26 spin-polarized fermions on Haldane's sphere at 2l = 38 with dipolar repulsion

N = 26 spin-polarized fermions share the 39 orbitals of one Landau level on a sphere, a finite shell with l = 19. That is one flux quantum below the value 2l = (3/2) N of the conjugate Laughlin ν = 2/3 state. With n_m the number of pairs of angular momentum 2l − m (m odd), and Haldane's pseudopotentials V_m as coefficients,
H = 2.3608 n₁ + 0.3072 n₃ + 0.1401 n₅ + 0.0861 n₇ + 0.0609 n₉ + 0.0468 n₁₁ + 0.0379 n₁₃ + 0.032 n₁₅ + 0.0277 n₁₇ + 0.0247 n₁₉ + 0.0223 n₂₁ + 0.0205 n₂₃ + 0.0192 n₂₅ + 0.0181 n₂₇ + 0.0173 n₂₉ + 0.0166 n₃₁ + 0.0162 n₃₃ + 0.0159 n₃₅ + 0.0157 n₃₇.
These are the rounded values for 10/r³ in the n = 0 Landau level, with r the chord in magnetic lengths ℓ and radius √19. There is no neutralizing background. Bound the ground-state energy E.

Bounds are rounded outwards (lower ones down, upper ones up), and the certificate's constant down. Gaps come from the printed numbers.

The 19 numbers n_m ≥ 0 sum to 325. Spread evenly over the pair states they give 100.31, the mean energy of all 8.1×10⁹ states. The occupations 100111111110000011111111111000001111110 of the L_z orbitals give E ≤ 89.35. An unrestricted determinant (0.4 s) gives E ≤ 86.75. Gaps to the best upper bound are given as shares of the 13.56 gained below that mean.

Minimizing ⟨H⟩ over mean n_m, under conditions that every state obeys, bounds E from below. The rank-k density multipole has the square G_k = 26 + 2 Σ R_k(m) n_m ≥ 0, where the 6j symbol in R_k(m) = 39(−1)^m{19 19 38−m; 19 19 k} makes it a polynomial in x = (38 − m)(39 − m)/760 − 1: R₁ = x, R₂ = (2280 x² + 3 x − 760)/1517. The 13 holes form h_m = n_m − (1/3) w_m ≥ 0 pairs in a channel of w_m states, so n₁ ≥ 25, n₃ ≥ 71/3, n₅ ≥ 67/3 and so on.
With G₁ alone, the minimum 14.48 has n₁₁ ≈ 244.06 and n₁₃ ≈ 80.94, where R₁ ≈ −0.005, −0.145 and G₁ = 0. Dually, with rounded multipliers, every V_m ≥ 0.0471 + 0.0638 R₁, and Σ R_k n_m ≥ −13, so E ≥ 325·0.0471 − 13·0.0638 ≥ 14.47.
With G₁ and G₂ alone, the minimum 21.17 has n₇ ≈ 199.42, n₉ ≈ 44.98 and n₃₇ ≈ 80.60, where R₂ ≈ −0.360, −0.469, 0.992 and G₁ = G₂ = 0. Dually, again with rounded multipliers, every V_m ≥ 0.0721 + 0.1163 R₁ + 0.0600 R₂, so E ≥ 325·0.0721 − 13·0.1763 ≥ 21.14.
With G₁, …, G₃ alone, the minimum 30.34 has n₃ ≈ 21.54, n₅ ≈ 144.12, n₂₁ ≈ 151.96 and n₂₃ ≈ 7.37, where R₃ ≈ −0.273, −0.447, 0.366, 0.228 and G₁ = G₂ = G₃ = 0.
With G₁, …, G₄ alone, the minimum 37.01 has n₃ ≈ 81.43, n₅ ≈ 47.59, n₁₅ ≈ 73.47, n₁₇ ≈ 87.64 and n₃₇ ≈ 34.86, where R₄ ≈ −0.435, −0.262, 0.124, −0.094, 0.974 and G₁ = G₂ = G₃ = G₄ = 0.
Each row gives the bound, and the multipole that its minimum violates most, both from unrounded n_m.
conditions | E ≥ | gap | worst multipole | time
G_k, k ≤ 1 | 14.48 | 533% | G₂ = −295 | <1 ms
G_k, k ≤ 2 | 21.17 | 484% | G₃ = −308 | 1 ms
G_k, k ≤ 3 | 30.34 | 416% | G₄ = −198 | 2 ms
G_k, k ≤ 4 | 37.01 | 367% | G₅ = −182 | 2 ms
G_k, k ≤ 5 | 51.48 | 260% | G₆ = −121 | 3 ms
G_k, k ≤ 6 | 62.95 | 176% | G₁₅ = −77 | 4 ms
G_k, k ≤ 8 | 65.68 | 155% | G₁₁ = −56 | 6 ms
G_k, k ≤ 10 | 65.70 | 155% | G₁₁ = −64 | 7 ms
G_k, k ≤ 12 | 66.46 | 150% | G₁₃ = −76 | 10 ms
G_k, k ≤ 16 | 68.79 | 132% | G₁₇ = −40 | 20 ms
G_k, k ≤ 20 | 71.24 | 114% | G₂₁ = −11 | 50 ms
G_k, k ≤ 28 | 71.26 | 114% | G₃₆ = −2.8 | 0.1 s
G_k, k ≤ 38 | 71.29 | 114% | all ≥ 0 | 90 ms
all G_k, holes | 82.37 | 32% | all ≥ 0 | 0.2 s

A rounded certificate for the full linear program subtracts
0.1535 G₁ + 0.1437 G₂ + 0.0927 G₃ + 0.0405 G₄ + 0.0093 G₅ + 0.0002 G₈ + 0.0024 G₁₆ + 0.0071 G₁₇ + 0.0105 G₁₈ + 0.0099 G₁₉ + 0.0045 G₂₀ + 0.0004 G₃₀ + 1.7311 h₁ + 0.0014 h₉ + 0.005 h₁₁ + 0.0007 h₂₁ + 0.0012 h₂₅ + 0.0002 h₃₁
from H, leaving the constant 31.07446 and pair energies ≥ 0.15775. So E ≥ 325·0.15775 + 31.07446 ≥ 82.34. The best trial state's excess of 4.41 over that sits, by unrounded values, in h₁ (70%), G₃ (8%), G₂ (6%) and G₄ (5%), with the other 11% in smaller terms. The unrounded certificate, which isn't printed, proves the stronger 82.37.

For cubic O, O†O + OO† has no three-body part, so it constrains the n_m too. Its positivity for O = a†a†a† (T1: 53 blocks up to 7×7, 0.1 s) leaves the bound as it is. Adding O = a†a†a (T2: 57 blocks up to 19×19, 0.7 s) gives 82.94 (gap 28%). In all, 82.94 ≤ E ≤ 86.75, with the lower bound from the run with T2, whose own certificate isn't printed.

The mean n_m for m ≤ 19 at each optimum, and the structure factor from all the unrounded n_m (uncertified):
m | x | spread evenly | linear program | + T1, T2 | best trial
1 | 0.85 | 32.89 | 25.00 | 25.00 | 26.78
3 | 0.66 | 31.14 | 26.67 | 32.74 | 32.21
5 | 0.48 | 29.39 | 49.04 | 35.38 | 33.30
7 | 0.31 | 27.63 | 24.75 | 28.24 | 28.42
9 | 0.14 | 25.88 | 19.67 | 23.87 | 24.14
11 | −0.01 | 24.12 | 18.33 | 22.25 | 22.48
13 | −0.14 | 22.37 | 18.34 | 22.12 | 22.31
15 | −0.27 | 20.61 | 29.06 | 21.35 | 21.91
17 | −0.39 | 18.86 | 22.48 | 20.74 | 20.47
19 | −0.50 | 17.11 | 22.57 | 18.22 | 18.21
G_k/26 for k = 1, …, 12, linear program: 0, 0, 0, 0, 0, 1.81, 1.01, 0, 0.07, 0.27, 0.49, 0.65.
+ T1, T2: 0.00, 0.01, 0.04, 0.11, 0.35, 0.99, 0.71, 0.53, 0.46, 0.45, 0.47, 0.48.
Best trial: 0.03, 0.07, 0.14, 0.21, 0.30, 0.85, 0.63, 0.45, 0.44, 0.46, 0.45, 0.43.

Adding ⟨H⟩ ≤ 86.75 and extremizing each quantity proves that every ground state has 25.00 ≤ ⟨n₁⟩ ≤ 27.13, 26.97 ≤ ⟨n₃⟩ ≤ 42.04, 2.50 ≤ ⟨G₆⟩ ≤ 39.80 and G₁ ≤ 14.3. As L(L + 1) = 380 G₁, its angular momentum is L ≤ 73, out of a possible 169.